Stark shift of acetyl cyanide at 80 kV/cm

Treat acetyl cyanide (SMILES CC(=O)C#N) as a rigid rotor with principal axes a, b and c, ignoring nuclear spin. Its calculated dipole (B3LYP/def2-SVPD) is 2.47 D along the a axis and 2.6 D along the b axis. With no angular momentum about the field, a state is a function of the field's direction n = (x, y, z) in the frame (a, b, c). In GHz, with its rounded rotational constants, a coupling of 0.5034 per D·kV/cm and L = −i n×∇ on the unit sphere,

H = 10.2 L_x² + 4.12 L_y² + 2.99 L_z² − 99x − 105y.

Bound its lowest eigenvalue E, and how well 80 kV/cm orients the dipole. All claims are about this model, not about experiment.

Bounds, including derived ones and any figure marked "at least", are rounded outwards (lower ones down, upper ones up), and the field term's minimum is rounded down. Gaps and percentages come from the printed bounds.

The field term alone gives E ≥ −144.313. To use the kinetic energy, take Barta's bound E ≥ min Hψ/ψ with ψ = exp(k·n). The linear part of this local energy is (7.11k_x − 99)x + (13.19k_y − 105)y, when k_z = 0, and the rest is −10.2(n×k)_x² − 4.12(n×k)_y² − 2.99(n×k)_z². Cancelling the linear part, with k ≈ (13.9, 7.96, 0), proves E ≥ −1446, worse than before. The better choice k = (2.3, 2, 0) has

Hψ/ψ ≈ −82.647x − 78.62y − 11.96x² + 27.508xy − 15.817y² − 62.595z².

Add 62.6(x² + y² + z² − 1), which is zero, and complete the squares:

50.64(x + 0.2716y − 0.816)² + 43.05(y − 0.6525)² + 0.0052z² − 114.646.

Done in exact fractions, this gives E ≥ −114.65.

From above, k = (2.8, 2.5, 0) has |⟨n⟩| = coth 2|k| − 1/(2|k|) = 0.8667974, with |k| = 3.753665, and energy (0.8667974/3.753665)(3.555·2.8² + 6.595·2.5² − 99·2.8 − 105·2.5). Hence E ≤ −108.67.

For a convergent ladder, keep the spherical harmonics up to J, and within the rest replace the field term by its minimum, about −144.313. That lowers H and leaves only shell J + 1 coupled; higher shells lie above 2.99(J + 2)(J + 3) − 144.313. At J = 0 the coupled levels solve E = −99²/[3(−137.2 − E)] − 105²/[3(−131.1 − E)], the rest of shell 1 lies at −130.0, and the bound is the least of all these.

J | lower | Ritz (upper) | gap/|E| | time
0 | −175 | 0 | 160% | 4 ms
1 | −160 | −78 | 75% | 5 ms
2 | −140 | −100 | 37% | 6 ms
3 | −119 | −107 | 11% | 7 ms
4 | −109.83 | −108.87 | 0.88% | 6 ms
5 | −109.176 | −109.112 | 0.059% | 9 ms
6 | −109.1405 | −109.1368 | 0.0034% | 10 ms
7 | −109.13879 | −109.13862 | 0.00016% | 20 ms
8 | −109.13873 | −109.13871 | 1.8×10⁻⁵% | 20 ms

So the exponentials miss E by 5.0% from below and 0.43% from above, and the ladder passes them at J = 4 and J = 4. Second-order perturbation theory, −(99²/7.11 + 105²/13.19)/3 = −738, is too low by at least 620. Harmonic libration about the field, with quanta 29.38 and 46.02, gives half their sum less 144.313, or −106.6, too high by at least 2.5. Taken alone, the dipole along a gives [−74.313, −74.312] and the dipole along b gives [−71.977, −71.976]; their sum is too low by at least 37.

E is concave in the field, and its slope against the relative field is −√(99² + 105²)⟨cos⟩, for the angle between dipole and field. At 79.2 and 80.8 kV/cm it is at least −107.88518 and −110.39323, against at most −109.13871 midway. So (−107.88518 + 109.13871)/0.01 ≤ √(99² + 105²)⟨cos⟩ ≤ (−109.13871 + 110.39323)/0.01, and for acetyl cyanide ⟨cos⟩ lies in [0.86862, 0.86931]. The last Ritz state has ⟨n⟩ = (0.641, 0.59, 0), uncertified, for a dipole along (0.686, 0.728, 0). The next eigenvalue of this H, 7.11 above E without a field, lies in [−78.07951, −78.07935] by the last row's matrices, which is 31.0592 to 31.0594 above it.

Gaps and ratios use the printed bounds unless stated. Intermediate decimals and uncertified values are each rounded from full precision. The comparisons with E use the table's best bounds, which are tighter than the worked exponentials'.